Lower bounds from spin-reflection positivity for an acyclic C₁₂H₁₄ non-Kekulé diradical in the Hubbard model

The molecule is C₁₂H₁₄, with the SMILES [CH2]C(=C)C(=C)C=CC([CH2])=CC=C. Its 12 carbons, numbered in that order, have one π orbital each, and the 11 bonds are 1–2–3, 4–5, 6–7–8–9, 10–11–12, 2–4, 4–6 and 8–10. The Hamiltonian is H = −t Σ hᵢⱼ + U Σ nᵢ↑nᵢ↓, where hᵢⱼ = Σσ (c†ᵢσ cⱼσ + h.c.) hops along a bond. Here t = 1 and U = 6, so energies are in units of t.

E(M) is the lowest energy of this finite lattice model with 12 π electrons and Sᶻ = M, that is, with total spin at least M. We certify these energies and the spin gap.

Bounds are rounded outwards (lower ones down, upper ones up), unless marked ≈. Differences and percentages come from the printed numbers, and errors marked < are rounded up.

Atoms 1, 3, 4, 7, 9, 10 and 12 form one sublattice, against five in the other, and we start from half the difference, M = 1. Exchange particles and holes for the down spins, with a sign on one sublattice. A state becomes a 792×792 matrix W, indexed by the occupations a of seven up electrons and b of seven down holes. H acts as L(W) = TW + WT + D∘W, where T is the spinless hopping, ∘ multiplies entries, and D(a, b) = 42 − 6a·b. The cross term is minus a Gram matrix.

Replacing a Hermitian W by |W| can't raise that term and changes no other, so some lowest state has W₀ ⪰ 0 (Lieb). If W ≻ 0 and L(W) ⪰ eW, then E(1) tr(W₀W) = tr(W₀L(W)) ≥ e tr(W₀W). This matrix form of Barta's bound needs only 792×792 factorizations for 627,264 amplitudes. The Hückel levels are ±2.125, ±1.885, ±1.309, ±1, ±0.467 and 0 (twice). W = 1 has L(W) = 2T, so the lowest seven give e ≈ 2×(−6.786) = −13.572. The best determinant found gives −3.54623 and a converged Lanczos vector −4.54819. Errors below are measured from the latter, as shares of the correlation energy between the two, 1.00196.

The matrix exp(−βT) is a projected spin-density-wave state, and multiplying its entries by exp(−gD), a Gutzwiller factor, keeps it positive. With tr W² = 1 and δ = 10⁻⁷ added to the diagonal, the largest e and the Rayleigh quotient bracket E(1) (a dash is below −100):

β | g = 0 | g = 0.05 | g = 0.1 | g = 0.2 | g = 0.3
0.15 | [−8.6, −2.6] | [−9.7, −2.1] | [−10.6, −1.6] | [−11.9, −0.9] | [−12.6, −0.5]
0.3 | [−6.6, −3.65] | [−6.9, −3.3] | [−8.3, −2.8] | [−10.3, −1.8] | [−11.7, −1.0]
0.4 | [−19, −3.64] | [−5.7, −3.74] | [−7.0, −3.3] | [−9.5, −2.2] | [−11.1, −1.3]
0.7 | [−89, −2.2] | [−21, −3.64] | [−6.2, −4.04] | [−7.5, −3.3] | [−9.8, −2.1]
1.5 | [–, 1.0] | [−53, −1.8] | [−18, −3.4] | [−7.5, −4.08] | [−8.4, −3.0]
3 | [–, 2.7] | [−69, −0.5] | [−30, −2.6] | [−13.0, −4.01] | [−10.4, −3.2]

The best lower bound here, at β = 0.4 and g = 0.05, errs by 115%, and the best upper bound, at β = 1.5 and g = 0.2, by 47%. Lanczos vectors grown from W = 1 needn't be positive, so δ is tuned for their lower bounds.

steps | least eigenvalue of W | δ | E(1) ≥ | error | E(1) ≤ | error
4 | −0.009 | 0.03 | −6.47 | 192% | −3.753 | 79%
8 | −0.01 | 0.03 | −7.61 | 306% | −4.292 | 26%
12 | −0.01 | 0.1 | −9.09 | 453% | −4.446 | 10%
16 | −0.006 | 0.1 | −10.47 | 591% | −4.505 | 4.3%
24 | −0.009 | 0.3 | −11.60 | 704% | −4.5447 | 0.35%
32 | −3×10⁻⁴ | 0.001 | −8.37 | 381% | −4.54799 | 0.020%
48 | −10⁻⁵ | 10⁻⁴ | −6.63 | 208% | −4.54819 | <0.0010%

After 146 Lanczos steps, W's eigenvalues begin 0.579, 0.300, 0.241, 0.229 and 0.205, and three of the 792 are below 10⁻⁷. With δ = 10⁻¹⁰ it proves −4.54822 ≤ E(1) ≤ −4.54819, in 15 s. Other sectors go the same way.

M | size of W | free electrons | E(M) ≥ | E(M) ≤ | E(M) − E(M − 1)
0 | 924 | −13.572 | −4.5483 | −4.5481 | –
1 | 792 | −13.572 | −4.5483 | −4.5481 | [−0.0002, 0.0002]
2 | 495 | −12.638 | −4.2490 | −4.2489 | [0.2991, 0.2994]
3 | 220 | −10.638 | −3.5613 | −3.5612 | [0.6876, 0.6878]
4 | 66 | −8.020 | −2.7126 | −2.7125 | [0.8486, 0.8488]
5 | 12 | −4.250 | −1.4123 | −1.4122 | [1.3002, 1.3004]
6 | 1 | 0.000 | 0.0000 | 0.0000 | [1.4122, 1.4123]

So E(1) belongs to a triplet, no state lies more than 0.0002 below it, and the lowest state of higher spin is 0.2991 to 0.2994 above it, against 0.934 for free electrons.